Rydberg blockade on a 36-site patch of the square lattice, at detuning Δ = 1

36 atoms sit on a square grid of spacing 1 (dots are empty):
  .  .  .  1  2  3  4  .  .  .
  5  6  7  8  9 10 11 12 13 14
  . 15 16 17 18 19 20 21 22  .
 23 24 25 26 27 28 29 30 31 32
  .  .  . 33 34 35 36  .  .  .
A radius of 1.6 blockades 103 pairs. No such pair may be doubly excited. In units of half the Rabi frequency, H = −Σ σˣᵢ − Δk on the allowed configurations, where k counts excited atoms and Δ = 1. Bound the lowest energy E₀.

Bounds, including those on Hψ/ψ, ⟨k⟩ and the cliques' levels, are rounded outwards (lower ones down, upper ones up). Widths come from the printed bounds.

Keeping the blockade only inside the cliques {1,2}, {3,4}, {5,6,15}, {7,8,16,17}, {9,10,18,19}, {11,12,20,21}, {13,14}, {22,31,32}, {23,24}, {25,26,33}, {27,28,34,35}, {29,30,36} enlarges the space, which can only lower the energy. Each clique is then a superatom whose drive grows as √size, with lowest level −(1 + √(1 + 4×4))/2 > −2.562, −(1 + √(1 + 4×3))/2 > −2.303 and −(1 + √(1 + 4×2))/2 = −2, so E₀ ≥ −4×2.562 − 4×2.303 − 4×2 = −27.46.

Off-diagonal elements are ≤ 0, so E₀ ≥ min Hψ/ψ for any ψ > 0 (Barta). The N(k) configurations with k excitations leave at most F(k) atoms free to be excited. Take ψ = 0.73ᵏ. Then Hψ/ψ (last column) is lowest for an excited set that leaves the most free:
k | N | such a set | its free atoms | F | −k/0.73 − k − 0.73F ≥
0 | 1 | {} | {1…36} | 36 | −26.28
1 | 36 | {5} | {1,2,3,4,7…14,16…36} | 33 | −26.46
2 | 527 | {5,23} | {1,2,3,4,7…14,16…22,25…36} | 31 | −27.37
3 | 4108 | {5,14,23} | {1,2,3,4,7…12,16…21,25…36} | 28 | −27.55
4 | 18,816 | {5,14,23,32} | {1,2,3,4,7…12,16…21,25…30,33,34,35,36} | 26 | −28.46
5 | 52,914 | {1,5,14,23,32} | {3,4,10,11,12,16…21,25…30,33,34,35,36} | 21 | −27.18
6 | 93,057 | {5,7,14,23,25,32} | {2,3,4,9,10,11,12,18,19,20,21,27,28,29,30,34,35,36} | 18 | −27.36
7 | 102,384 | {1,3,5,12,14,23,32} | {16,17,18,19,25…30,33,34,35,36} | 14 | −26.81
8 | 69,154 | {1,3,5,12,14,23,30,32} | {16,17,18,19,25,26,27,28,33,34,35} | 11 | −26.99
9 | 27,364 | {2,5,7,14,18,23,25,32,34} | {4,11,12,20,21,29,30,36} | 8 | −27.17
10 | 5771 | {1,3,5,12,14,19,23,30,32,35} | {16,17,25,26,33} | 5 | −27.35
11 | 532 | {1,3,5,12,14,16,23,30,32,33,35} | {18,19} | 2 | −27.53
12 | 12 | {1,3,5,12,14,16,18,23,30,32,33,35} | {} | 0 | −28.44
So this ψ gives E₀ ≥ −28.46. From above, ψ = 0.8ᵏ weights the rows by N×0.64ᵏ ≈ 1, 23.0, 216, 1077, 3157, 5682, 6395, 4503, 1947, 493, 66.5, 3.93, 0.0567. The unrounded weights give ⟨k⟩ ≥ 5.743, so E₀ ≤ −(1 + 2/0.8)⟨k⟩ ≤ −20.10.

Now let ψ be any function of k. Barta gives E₀ ≥ −27.16 if every ratio r(k) = ψ(k+1)/ψ(k) has F(k)r(k) ≤ 27.16 − k − k/r(k−1). Rounding each down:
  r(0) = 27.16/36 → 0.7544
  r(1) = (27.16 − 1 − 1/0.7544)/33 → 0.7525
  r(2) = (27.16 − 2 − 2/0.7525)/31 → 0.7258
  r(3) = (27.16 − 3 − 3/0.7258)/28 → 0.7152
  r(4) = (27.16 − 4 − 4/0.7152)/26 → 0.6756
  r(5) = (27.16 − 5 − 5/0.6756)/21 → 0.7028
  r(6) = (27.16 − 6 − 6/0.7028)/18 → 0.7012
  r(7) = (27.16 − 7 − 7/0.7012)/14 → 0.7269
  r(8) = (27.16 − 8 − 8/0.7269)/11 → 0.7413
  r(9) = (27.16 − 9 − 9/0.7413)/8 → 0.7523
  r(10) = (27.16 − 10 − 10/0.7523)/5 → 0.7734
  r(11) = (27.16 − 11 − 11/0.7734)/2 → 0.9685
and finally 27.16 − 12 − 12/0.9685 ≈ 2.8 ≥ 0. This is a tridiagonal eigenproblem with squared off-diagonals (k+1)F(k) = 36, 66, 93, 112, 130, 126, 126, 112, 99, 80, 55, 24. Rayleigh's upper bound replaces F(k) by its mean (k+1)N(k+1)/N(k), giving 36, 58.6, 70.2, 73.3, 70.3, 63.3, 53.9, 43.2, 32.1, 21.1, 11.2, 3.25.

Or each excited atom brings its own factor:
atoms | neighbours | factor | true occupation ≈
5, 14, 23, 32 | 5: {6,15} | 1.06 | 0.56
1, 4, 33, 36 | 1: {2,7,8,9} | 0.85 | 0.28
6, 13, 24, 31 | 6: {5,7,15,16} | 0.77 | 0.10
2, 3, 34, 35 | 2: {1,3,8,9,10} | 0.84 | 0.23
7, 12, 25, 30 | 7: {1,6,8,15,16,17} | 0.95 | 0.21
8, 11, 26, 29 | 8: {1,2,7,9,16,17,18} | 0.42 | 0.03
15, 22 | 15: {5,6,7,16,23,24,25} | 0.28 | 0.005
9, 10, 27, 28 | 9: {1,2,3,8,10,17,18,19} | 0.44 | 0.02
16, 21 | 16: {6,7,8,15,17,24,25,26} | 0.47 | 0.11
17, 20 | 17: {7,8,9,16,18,25,26,27} | 0.71 | 0.12
18, 19 | 18: {8,9,10,17,19,26,27,28} | 0.84 | 0.24
Of the 374,676 configurations, none is worse than the first of these three:
  {1,3,5,12,14,16,18,23,30,32,33,35} excited, none free: −12 − 2/0.85 − 3/0.84 − 4/1.06 − 2/0.95 − 1/0.47 ≥ −25.931
  {2,5,7,11,13,18,23,25,29,31,34} excited, none free: −11 − 3/0.84 − 2/1.06 − 2/0.95 − 2/0.42 − 2/0.77 ≥ −25.923
  {1,3,6,12,14,17,19,24,30,32,33,35} excited, none free: −12 − 2/0.85 − 3/0.84 − 2/0.77 − 2/0.95 − 2/1.06 − 1/0.71 ≥ −25.923
So E₀ ≥ −25.931, against −28.46 with one factor.

Barta's and Rayleigh's bounds, each optimized separately, with parameters counted after symmetry and widths relative to the 9.4788 that driving provably gains below −12:
  ψ(k), from the two tridiagonal eigenvalues (12 parameters): [−27.1535, −20.1896], 73%
  a factor per excited atom (11 parameters, 2 s): [−25.9179, −21.2289], 49%
  × a function of k (22 parameters, 4 s): [−24.5966, −21.2510], 35%
  × a factor per free atom (32 parameters, 5 s): [−22.5405, −21.4268], 12%
  eigenvector (all 374,676 configurations, 3 s): [−21.4789, −21.4788]

Elsewhere ψ(k) gives [−7.86, −6.90] at Δ = −4, [−20.80, −15.41] at Δ = 0, [−35.11, −27.42] at Δ = 2 and [−241.22, −240.16] at Δ = 20. For large Δ the ends approach −12Δ − 24/Δ and −12Δ − 3.25/Δ.